Sum-rule bounds on the polarizability of ScH₃

ScH₃ is trigonal planar, in the yz plane with one bond along z. It has Sc–H = 1.81 Å. Ĥ is the Coulomb Hamiltonian of 6 electrons (18 more are frozen) in 6 orbitals: 4a₁′² 3e′⁴ of Hartree–Fock (RHF) in def2-TZVPD, and the 3 virtual combinations spanning their coupled response to an electric field along z. Its rounded integrals define a finite-basis problem, not the continuum one. Energies are in Eh, with totals counted from E(RHF) = −761.448 Eh. The Fock levels are 4a₁′ −0.441 (62% on H), 3e′ −0.396 (82% on H), v₁ 0.095, v₂ 0.224 and v₃ 0.251. Percentages are uncertified weights of orbitals on sets of like atoms and, below, of vectors in excitations i → a of the RHF determinant (only the largest are listed).

ψ is the lowest of 95 ¹A₁ states (in C₂v). An excited state n, at ω above it, has strength s = |⟨n|Z|ψ⟩|², where Z sums the electrons' coordinates. Bound α_zz = 2Σs/ω in atomic units, from the sums m_k = Σsωᵏ, which are expectation values in ψ, and a sharp floor under ω. Bounds are rounded outwards. Widths are taken from the printed bounds; other table entries, intermediate steps and diagnostics use unrounded values.

Z takes ψ into 94 excited ¹A₁ states, as 41% 3e′ → v₂, 31% 4a₁′ → v₁ and 26% 3e′ → v₃. The lowest (96% 3e′ → v₁) has ω ≥ Δ = 0.275. Both ψ and Δ come from an untimed diagonalization, and are then verified. The sums are m₀ = 7.29351, m₁ = 2.63917, m₂ = 0.979578 and m₃ = 0.375793. Putting every ω at Δ gives Unsöld's α_zz ≤ 2m₀/Δ = 14.587/0.275 ≈ 53.1. The mean is a₁ = m₁/m₀ = 0.36185, so by convexity α_zz ≥ 14.587/0.36185 ≈ 40.3. With the variance b₁² = m₂/m₀ − a₁² ≈ 0.00337, the worst case is a 2×2 matrix with elements a₁, b₁ and a* that has one level at Δ. That needs a* = 0.275 + 0.00337/(0.36185 − 0.275) ≈ 0.3138, so α_zz ≤ 14.587/(0.36185 − 0.00337/0.3138) ≈ 41.6. From m₃ the true element is a₂ ≈ 0.5055, and 14.587/(0.36185 − 0.00337/0.5055) ≈ 41.06 is a lower bound again. In general the sums through m_2k fix k Lanczos steps, and α_zz = 2m₀/(a₁ − b₁²/(a₂ − b₂²/…)). As the derivatives of 1/ω alternate in sign, this is too low when cut off after a_k (Gauss), and too high when closed by the a* that puts a pole at Δ (Radau):
k | a_k | b_k | a* | α_zz ≥ | ≤ | width/middle
1 | 0.3619 | 0.05807 | 0.3138 | 40.3 | 41.6 | 3.2%
2 | 0.5055 | 0.2402 | 0.5759 | 41.06 | 41.27 | 0.51%
3 | 0.8076 | 0.2113 | 0.4678 | 41.196 | 41.217 | 0.051%
4 | 1.127 | 0.3268 | 0.4370 | 41.2042 | 41.2067 | 0.0061%

The 4 steps take 0.2 ms. At k = 2, Gauss puts the rounded strengths 6.483 at 0.341 and 0.811 at 0.526, and Radau 1.564 at 0.275, 5.670 at 0.381 and 0.059 at 0.787. The uncertified spectrum's main lines are 3.22 at 0.308 (94% 4a₁′ → v₁), 3.52 at 0.396 (81% 3e′ → v₂) and 0.352 at 0.461 (80% 3e′ → v₃). Radau's pole at Δ gives 28% of its bound, but the real level only 0.69% of α_zz. The upper side has 29% of the unrounded slack. The oscillator strengths sum to 2m₁ = 5.28, against 6 active electrons.

For comparison, coupled Hartree–Fock with all electrons and all of def2-TZVPD gives α_zz = 42.6 (uncertified). At a frequency ν < 0.275, 2/ω becomes 1/(ω − ν) + 1/(ω + ν). At k = 4, the ν² coefficient of α_zz lies in [348.34, 348.81], and α_zz(ν) in:
ν | k = 1 | k = 2 | k = 4
0.083 | [42.5, 44.4] | [43.53, 43.89] | [43.7637, 43.7707]
0.17 | [51.7, 57.3] | [53.9, 55.7] | [54.905, 54.989]
0.25 | [77.1, 135.7] | [85.9, 117.9] | [94.8, 100.3]

Changing Sc–H from 1.81 Å, with new orbitals:
Sc–H | Δ | m₀ | a₁ | b₁ | α_zz at k = 1 | at k = 4
1.60 Å | 0.285 | 6.728 | 0.3789 | 0.0584 | [35.5, 36.6] | [36.2350, 36.2374]
2.00 Å | 0.256 | 7.931 | 0.3356 | 0.0572 | [47.2, 48.9] | [48.3984, 48.4022]
2.20 Å | 0.230 | 8.718 | 0.3042 | 0.0579 | [57.3, 59.8] | [58.9754, 58.9831]

So α_zz rises at each step from 1.60 Å to 2.20 Å.